The first gap of a non-separable two-dimensional optical lattice, without searching the zone

An atom in the infinite continuum has H = −(∂x² + 1.5∂y²) + V, of period 2π in each coordinate, with

V = −C₁ − 0.8 C₂ + 0.3 C₃ + 0.1 C₄
C₁ = cos x
C₂ = cos y
C₃ = cos x cos y
C₄ = cos 3x cos y

All quantities are dimensionless, and Eₙ(k) is the nth Bloch level. Bound Δ = min E₂(k) − max E₁(k).

Bounds are rounded outwards (lower ones down, upper ones up). Percentages and bounds on Δ come from the printed numbers.

First compare with separable potentials. For factors in [−1, 1], a product falls short of 1 by at most the sum of their shortfalls, and is at most the mean of their squares. Both bounds are exact at the origin:

−1 + cos x + cos y ≤ C₃ ≤ 1/2 + (1/4) cos 2x + (1/4) cos 2y
−1 + cos 3x + cos y ≤ C₄ ≤ 1/2 + (1/4) cos 6x + (1/4) cos 2y
V ≥ V₋ = −0.4 − 0.7 cos x + 0.1 cos 3x − 0.4 cos y
V ≤ V₊ = 0.2 − cos x + 0.075 cos 2x + 0.025 cos 6x − 0.8 cos y + 0.1 cos 2y

Their bands are sums of one-dimensional bands, whose edges are periodic or antiperiodic levels. Leaving out the constants:

axis | V₋: band 1 starts above | V₋: band 2 starts above | V₊: band 1 ends below
x | −0.208 | 0.524 | −0.333
y | −0.052 | 0.560 | −0.060

So E₁ ≤ 0.2 − 0.333 − 0.06 = −0.193 and, exciting along y, E₂ ≥ −0.4 − 0.208 + 0.56 = −0.048. That proves Δ ≥ 0.145.

Next put walls at x, y = ±π. Every Bloch state is allowed by free (Neumann) walls, and every state within hard (Dirichlet) walls obeys any Bloch condition. So at all k, E₂ is at least the second free level N₂, and E₁ at most the first hard level D₁. The box's states separate by parity. Term by term V ≥ −(1×1 + 0.8×1 + 0.3×1 + 0.1×1) = −2.2, and subdividing the cell proves V ≥ v = −1.41.

The factor cosⁿ(x/2) vanishes on the walls, and has ⟨−∂x²⟩ = n²/(8n − 4) and ⟨cos hx⟩ = n!²/[(n − h)!(n + h)!]. The product with n = 2 and 1 has kinetic energy 1/3 + 3/8, and ⟨C₁⟩ = 2/3, ⟨C₂⟩ = 1/2, ⟨C₃⟩ = 1/3 and ⟨C₄⟩ = 0. So D₁ ≤ −0.258, which with the bound from V₋ gives Δ ≥ 0.21.

N₂ is the least of the second all-even free level and the other parities' lowest ones. To see how one is bounded, take the lowest that is odd only in y.

function | kinetic energy t | mean square
f₁ = sin(y/2) | 0.375 | 1/2
f₂ = cos x sin(y/2) | 1.375 | 1/4
f₃ = sin(3y/2) | 3.375 | 1/2
f₄ = cos 2x sin(y/2) | 4.375 | 1/4
f₅ = cos x sin(3y/2) | 4.375 | 1/4
f₆ = cos 2x sin(3y/2) | 7.375 | 1/4
f₇ = cos 3x sin(y/2) | 9.375 | 1/4
f₈ = cos 3x sin(3y/2) | 12.375 | 1/4
f₉ = cos 4x sin(y/2) | 16.375 | 1/4
f₁₀ = cos 4x sin(3y/2) | 19.375 | 1/4

C₁f₁ = f₂
C₂f₁ = −(1/2) f₁ + (1/2) f₃
C₃f₁ = −(1/2) f₂ + (1/2) f₅
C₄f₁ = −(1/2) f₇ + (1/2) f₈
Vf₁ = 0.4 f₁ − 1.15 f₂ − 0.4 f₃ + 0.15 f₅ − 0.05 f₇ + 0.05 f₈
C₁f₂ = (1/2) f₁ + (1/2) f₄
C₂f₂ = −(1/2) f₂ + (1/2) f₅
C₃f₂ = −(1/4) f₁ + (1/4) f₃ − (1/4) f₄ + (1/4) f₆
C₄f₂ = −(1/4) f₄ + (1/4) f₆ − (1/4) f₉ + (1/4) f₁₀
Vf₂ = −0.575 f₁ + 0.4 f₂ + 0.075 f₃ − 0.6 f₄ − 0.4 f₅ + 0.1 f₆ − 0.025 f₉ + 0.025 f₁₀

Orthogonal to f₁ and f₂, H ≥ t + v ≥ 3.375 − 1.41 = 1.965. So E = 0.23 is a lower bound if the Schur complement of H − E on f₁ and f₂ is nonnegative. Each other function lowers that by at most the product of its couplings over t + v − E, which leaves 1/2 × [[a, b], [b, c]], with
a = 0.545 − 0.16/1.735 − 0.01125/2.735 − 0.00125/7.735 − 0.00125/10.735 ≥ 0.448
c = 0.7725 − 0.005625/1.735 − 0.26/2.735 − 0.005/5.735 − 0.0003125/14.735 − 0.0003125/17.735 ≥ 0.673
|b| = |−0.575 + 0.03/1.735 + 0.03/2.735| ≤ 0.547
As a > 0 and ac ≥ b², this level is at least 0.23. That is above the −0.048 from V₋.

In large bases of sines and cosines, Ritz's method and a Schur complement, with V ≥ −1.41 on the omitted functions, give:

walls | first function | its energy | lowest level | second level
free | 1 | 0 | [−0.501, −0.500] | [1.010, 1.011]
free | sin(y/2) | 0.775 | [0.26523, 0.26524] | –
free | sin(x/2) | 0.75 | [0.372, 0.373] | –
free | sin(x/2) sin(y/2) | 1.6 | [1.324, 1.325] | –
hard | cos(x/2) cos(y/2) | −0.2 | [−0.30012, −0.30011] | –

So N₂ ≥ 0.26523, from the sin(y/2) level, D₁ ≤ −0.30011, and Δ ≥ 0.56534. Conversely, E₂ ≤ 0.26524 at k = (0, 1/2) and E₁ ≥ −0.30012 at (1/2, 1/2), so Δ ≤ 0.56536. Reflected in the walls, a box's states are Bloch states, and here the walls lose nothing within the precision. Smaller bases, with at least one function for each level, fall short of that upper bound on Δ as follows.

kinetic energy up to | free functions | N₂ ≥ | D₁ ≤ | Δ ≥ | relative shortfall | time
1 | 5 | −0.56 | −0.19 | −0.37 | 165% | 17 ms
2.5 | 10 | 0.23 | −0.19 | 0.42 | 26% | 39 ms
5 | 17 | 0.26508 | −0.29938 | 0.56446 | 0.16% | 19 ms
10 | 33 | 0.26521 | −0.30001 | 0.56522 | 0.025% | 21 ms
20 | 60 | 0.26523 | −0.30011 | 0.56534 | 0.0035% | 19 ms

Moving one pair of walls to 0 and 2π gives N₂ ≥ −0.462 and D₁ ≤ 0.483 for x; N₂ ≥ −0.345 and D₁ ≤ 0.291 for y. Each of these fails to separate the bands.